14 s and d bosons between the U(5) and O(6) limits: the lowest L = 0 level

In the interacting boson model of a nucleus, 14 bosons occupy one s and five d states. With n_d the number of d bosons, d̃_m = (−1)^m d_(−m) and T_k = [d† × d̃] coupled to rank k,
H = 30 n_d − Q·Q, Q = d†s + s†d̃,
in units of the quadrupole strength. Bound E, the lowest energy with angular momentum L = 0.

After allowing for any numerical error, bounds are rounded outwards (lower ones down, upper ones up), and gaps come from the printed numbers. In the pair matrices, diagonal elements are rounded down, and the others away from zero.

Q is a generator of O(6), and Q·Q = σ(σ + 4) − τ(τ + 3) in the labels of O(6) and O(5). So at L = 0, H = f − σ(σ + 4), with f = 30 n_d + τ(τ + 3), and E is at least the sum of the parts' minima. This L allows τ = 0, 3, 6, 9, 12 with n_d = τ, τ + 2, …, and f is least at n_d = 0, τ = 0. With σ ≤ 14, E ≥ 0 − 252 ≥ −252.00. The two parts both conserve τ, and together are tridiagonal in n_d, since σ(σ + 4) = 14·18 − P†P with P = d̃·d̃ − s². At τ = 0 the diagonal is (−70, −50, −14, 38, 106, 190, 290, 406) and the off-diagonal −(√1820, √3696, √4860, √4928, √3900, √2160, √476), with no eigenvalue below −127.77. Next, τ = 3 has none below −76.31, τ = 6 none below 13.83 and τ = 9 none below 136.65, nor does the remaining τ. So E ≥ −127.77, which is sharp up to rounding, as these matrices are all of H.

H is also a sum over 91 pairs, once one-body terms are shared among 13 partners. On the pair states (s², d²) of spin 0, (sd, d²) of spin 2 and d² of spin 4, the pair Hamiltonian, rounded so that its lowest eigenvalues can only fall, is [−0.7693, −4.4722; −4.4722, 4.4615], [−0.1539, 0; 0, 4.4615] and 4.4615, with lowest eigenvalues ≥ −3.3348, −0.1539 and 4.4615. So E ≥ 91·(−3.3348) ≥ −303.47. Fixing ⟨L·L⟩ = 0 gives −193.30. That optimum is no state, since its unrounded moments give ⟨|d†s − s†d̃|²⟩ ≈ −144 and ⟨T₃·T₃⟩ ≈ −14.

Squares of one-body operators can't be negative, so they can be subtracted from H first, as can any multiple of L·L, which vanishes in this sector. The best choice, rounded, is O₁†·O₁ + 4.45 T₃·T₃ + 0.445 L·L, with O₁ = −0.346 d†s + 0.619 s†d̃. The pair matrices become [−0.8614, −3.5144; −3.5144, 20.8333], [−1.4169, 0; 0, −1.4167] and −1.4167, with lowest eigenvalues ≥ −1.4166, −1.4169 and −1.4167. So E ≥ 91·(−1.4169) ≥ −128.94. Unrounded, the bound is −128.91. Reoptimized, it falls to −148.17 without the squares of rank 2 and −136.82 without T₃·T₃, while any other one kind can be left out to these digits.

The lowest L = 0 states of the three symmetry limits, and diagonalization (588 states), give upper bounds. The relaxations' moments are uncertified.
source | bound on E | ⟨n_d⟩ | ⟨n_d²⟩ | ⟨Q·Q⟩
U(5) vibrator | ≤ −69.99 | 0 | 0 | 70.00
O(6) γ-soft rotor | ≤ −69.99 | 6.07 | 40.73 | 252.00
SU(3) rotor | ≤ 58.35 | 8.99 | 84.12 | 211.29
diagonalization | ≤ −127.76 | 2.31 | 8.40 | 197.00
with squares (30 ms) | ≥ −128.91 | 2.31 | 9.17 | 198.09
pairs and L·L (20 ms) | ≥ −193.30 | 2.39 | 33.44 | 264.96
So −127.77 ≤ E ≤ −127.76, with the lower bound from the tridiagonal matrices. Relative to the quadrupole energy 197.00, the gaps are 63% for the separate Casimirs, 33% for pairs with ⟨L·L⟩ fixed and 0.58% with squares.

Two lower bounds and the upper bound, for even L up to 8:
L | tridiagonal | with squares | E ≤
0 | −127.77 | −128.91 | −127.76
2 | −115.52 | −126.24 | −115.51
4 | −98.21 | −120.01 | −98.20
6 | −76.31 | −109.03 | −76.30
8 | −50.17 | −89.50 | −50.16
E(2) − E(0) lies between 12.24 and 12.26, and the ratio [E(4) − E(0)]/[E(2) − E(0)] between 2.41 and 2.42, which excludes a harmonic vibrator's 2 and a rigid rotor's 10/3.